Gap of a frustration-free condensate with 4 modes

N bosons with annihilators a, b, c, d have the Hamiltonian H/N, where H = 2B₁†B₁ + B₂†B₂ + 3B₃†B₃ + B₄†B₄ + 3B₅†B₅ + B₆†B₆ + 3B₇†B₇ and
B₁ = ac − 2bd
B₂ = ac − 2c²
B₃ = ad − 2cd
B₄ = bc − c²
B₅ = bd − c²
B₆ = bd − cd
B₇ = cd − d²
Bound the least nonzero level Δ as N → ∞.

All bounds are rounded outwards (lower ones down, upper ones up). The percentage width comes from the printed bounds.

H is a sum of positive terms hᵢⱼ, one for each pair of particles. On monomials in the creation operators it acts by differentiation, and is an integer matrix. Two particles: H = [[3,0,0,−4,−4,0,0], [0,3,0,0,0,−6,0], [0,0,1,0,−2,0,0], [−4,0,0,12,−6,−1,0], [−2,0,−1,−3,16,0,0], [0,−6,0,−1,0,16,−6], [0,0,0,0,0,−3,6]] on ac,ad,bc,bd,c²,cd,d²; and H = 0 on any other pair. So a pair term has norm at most 19.796.

Upper bounds. A condensate φ on which every B vanishes has zero energy. Move one boson to an eigenvector of the weighted sum of ∇B∇Bᵀ/|φ|². That state is an eigenstate of H/N up to an error of order 1/√N, so each nonzero eigenvalue x is at least Δ. A search for condensates with low x gave these examples. By amplitudes a:b:c:d,
1:0:0:0 has [[0,0,0,0], [0,0,0,0], [0,0,3,0], [0,0,0,3]], x²(x − 3)² = 0, so Δ ≤ 3.
0:1:0:0 has [[0,0,0,0], [0,0,0,0], [0,0,1,0], [0,0,0,12]], x²(x − 1)(x − 12) = 0, so Δ ≤ 1.
1:3:0:0 has [[0,0,0,0], [0,0,0,0], [0,0,12,−12], [0,0,−12,111]]/10, x²(50x² − 615x + 594) = 0, so Δ ≤ 1.057.
2:1:1:1 has [[6,−4,−4,−4], [−4,13,−16,11], [−4,−16,41,−17], [−4,11,−17,14]]/7, x(x − 2)(49x² − 420x + 143) = 0, so Δ ≤ (30 − √757)/7 ≤ 0.3552.

Lower bounds. H² sums products of pair terms that coincide (≥ 0), share one particle (T) or are disjoint (R ≥ 0). If T + tR ≥ κH for n particles and some fixed t, averaging over the n-subsets of N particles gives T + tR(n − 3)/(N − 3) ≥ κH(N − 2)/(n − 2). For large N the left side is at most H², so Δ ≥ κ/(n − 2).

Lower bounds on Δ as n grows. Knabe's version uses only the n-particle gap ε and the pair term's norm, and the other columns are κ/(n − 2):
n | largest matrix | gap ε of H ≥ | Knabe (ε − 19.796)/(n − 2) | t = 0 | t = 1 | t = 100 | seconds
3 | 16 | 0.6744 | none | fails (≈ −2.3) | fails (≈ −2.3) | fails (≈ −2.3) | 0.02
4 | 30 | 0.9668 | none | fails (≈ −1.6) | fails (≈ −1.5) | fails (≈ −0.13) | 0.03
5 | 50 | 1.199 | none | fails (≈ −1.2) | fails (≈ −1.0) | 0.103 | 0.03
7 | 112 | 1.628 | none | fails (≈ −0.73) | fails (≈ −0.51) | 0.239 | 0.06
10 | 275 | 2.299 | none | fails (≈ −0.44) | fails (≈ −0.24) | 0.306 | 0.3

So 0.306 ≤ Δ ≤ 0.3552, a width of 14% of the upper bound. A worst state (uncertified) at n = 10, t = 100 has mean composition 51:18:14:17%, against 57.1:14.3:14.3:14.3% for the best condensate above.